The two lowest P° levels of three bosons on a centre of charge 18, by Lehmann's method

Three identical spinless bosons of unit mass and charge −1 move around a fixed charge Z = 18. In the continuum and in atomic units, H = Σᵢ(pᵢ²/2 − 18/rᵢ) + Σᵢ<ⱼ 1/rᵢⱼ. The sector P° has L = 1 and odd parity, with multiplets at E₁ ≤ E₂ ≤ …. Enclose E₁ and E₂.

Bounds and ranges are rounded outwards (lower ends down, upper ends up), with c and η rounded up. Gaps and the last table's ranges come from the printed numbers.

For a large nuclear charge Z, first-order perturbation theory gives:
order as Z → ∞ | configuration | energy | at Z = 18
1 | 1s²2p | −(9/8)Z² + 1.1447Z | −343.90
2 | 1s²3p | −(19/18)Z² + 0.8517Z | −326.67
3 | 1s²4p | −(33/32)Z² + 0.7517Z | −320.59

Lehmann's method needs a proved count of the P° levels below some ρ. Bazley's inequality 1/r₁₂ ≥ P(P r₁₂ P)⁻¹P gives solvable Hamiltonians below H, where P projects on pairs from a set of hydrogenic and compact Slater-type orbitals. All omitted orbitals of each l are lowered to the first of them (marked ≥) and feel no repulsion, so the lowest state that uses one is infinitely degenerate, and caps every bound.
orbitals | states | cap (core + omitted orbitals) | E₁ ≥ | E₂ ≥ | E₃ ≥
no repulsion | – | – | −364.5 | −342 | −334.125
1s, 2p–4p | 21 | S + ≥5p at −322.200 | −348.781 | −330.502 | −324.118
1s, 2p–5p + 5 compact | 192 | S + ≥6p at −317.793 | −345.537 | −327.769 | −321.523
1s, 2p–5p + 25 compact | 3186 | S + ≥6p at −317.551 | −344.856 | −327.275 | −321.118
1s, 2p–8p + 25 compact | 4479 | S + ≥9p at −315.051 | −344.854 | −327.261 | −321.076

From above, 450 Gaussians exp(−Σ aᵢⱼ rᵢ·rⱼ) times one component of a vector u, with u linear in the rᵢ, projected on P°, give E₁ ≤ −344.647910 and E₂ ≤ −327.06513. E₁ and E₂ are at least 17 apart; E₂ and E₃ are at least 5.9 apart. So exactly two levels lie below ρ = −321.076.

If (H − x)(H − ρ)/(H + c) is negative on a j-dimensional trial space, with H + c > 0, at least j levels lie between x and ρ. For normalized Ritz vectors ψᵢ with values Uᵢ, the inverse is needed only on Rᵢ = (H − Uᵢ)ψᵢ, and only from above (Goerisch). Split H into kinetic and potential energy, T + V. In this sector H ≥ −344.854, so a dilation gives 0.79T + V ≥ −344.854/0.79. Hence H + c ≥ 0.21(T + 40) for c = 445 ≥ 0.21 × 40 + 344.854/0.79. Heat kernels then give a matrix η ≥ ⟨Rᵢ,(T + 40)⁻¹Rⱼ⟩. As (ρ + c)/0.21 ≤ 591, level i loses about 591ηᵢᵢ/(ρ − Uᵢ) while that is well below the spacings. Otherwise a higher vector's loss can drag down the levels beneath it. The proved bounds solve the whole 2×2 problem, in ball arithmetic.
10 Gaussians (0.5 s):
  U₁ = −342.885, ‖R₁‖² = 33200, η₁₁ = 1.49, proved E₁ ≥ −388.5
  U₂ = −326.128, ‖R₂‖² = 29300, η₂₂ = 0.961, proved E₂ ≥ −363.8
30 Gaussians (1.8 s):
  U₁ = −344.595, ‖R₁‖² = 9180, loss ≈ 591 × 0.0564/23.5 = 1.4, proved E₁ ≥ −346.01
  U₂ = −327.007, ‖R₂‖² = 8480, loss ≈ 591 × 0.0515/5.93 = 5.1, proved E₂ ≥ −331.90
80 Gaussians (4.8 s):
  U₁ = −344.6460, ‖R₁‖² = 2570, loss ≈ 591 × 0.00209/23.6 = 0.052, proved E₁ ≥ −344.6983
  U₂ = −327.062, ‖R₂‖² = 2560, loss ≈ 591 × 0.00243/5.99 = 0.24, proved E₂ ≥ −327.302
200 Gaussians (20 s):
  U₁ = −344.64786, ‖R₁‖² = 479, loss ≈ 591 × 6.40×10⁻⁵/23.6 = 0.0016, proved E₁ ≥ −344.64947
  U₂ = −327.06509, ‖R₂‖² = 410, loss ≈ 591 × 7.30×10⁻⁵/5.99 = 0.0072, proved E₂ ≥ −327.07228
450 Gaussians (70 s):
  U₁ = −344.647910, ‖R₁‖² = 111, loss ≈ 591 × 1.72×10⁻⁵/23.6 = 4.3×10⁻⁴, proved E₁ ≥ −344.648341
  U₂ = −327.06513, ‖R₂‖² = 111, loss ≈ 591 × 2.23×10⁻⁵/5.99 = 0.0022, proved E₂ ≥ −327.06733

Lower bounds with 450 Gaussians, and gaps relative to binding energies of about 31.7 and 14.2:
method | E₁ | E₂
comparison Hamiltonian | −344.854 (0.65%) | −327.261 (1.4%)
Lehmann without the weight 1/(H + c) | −349.47 (15%) | −345.6 (131%)
one vector, ρ = the next comparison level | −344.648464 (0.0017%) | −327.06733 (0.015%)
one vector, ρ = the bound just proved for the level above | −344.648461 (0.0017%) | −327.06733 (0.015%)
both vectors together | −344.648341 (0.0014%) | −327.06733 (0.015%)
For E₁, moving ρ from −327.261 to −321.076 by including the higher vector narrows the gap by a factor of 1.3.

The P° continuum starts at the lowest S level of two bosons, which a separate calculation puts in [−312.90723, −312.90718]. The best enclosures follow, with each binding energy also written as 128/ν². The last two columns are the trial states', and uncertified.
i | Eᵢ | Eᵢ − E₁ | binding | ν | ⟨Σrᵢ⟩ | repulsion
1 | [−344.648341, −344.647910] | 0 | [31.74068, 31.74117] | [2.008137, 2.008154] | 0.485 | 19.11
2 | [−327.06733, −327.06513] | [17.5805, 17.5833] | [14.1579, 14.1602] | [3.00656, 3.00681] | 0.955 | 14.54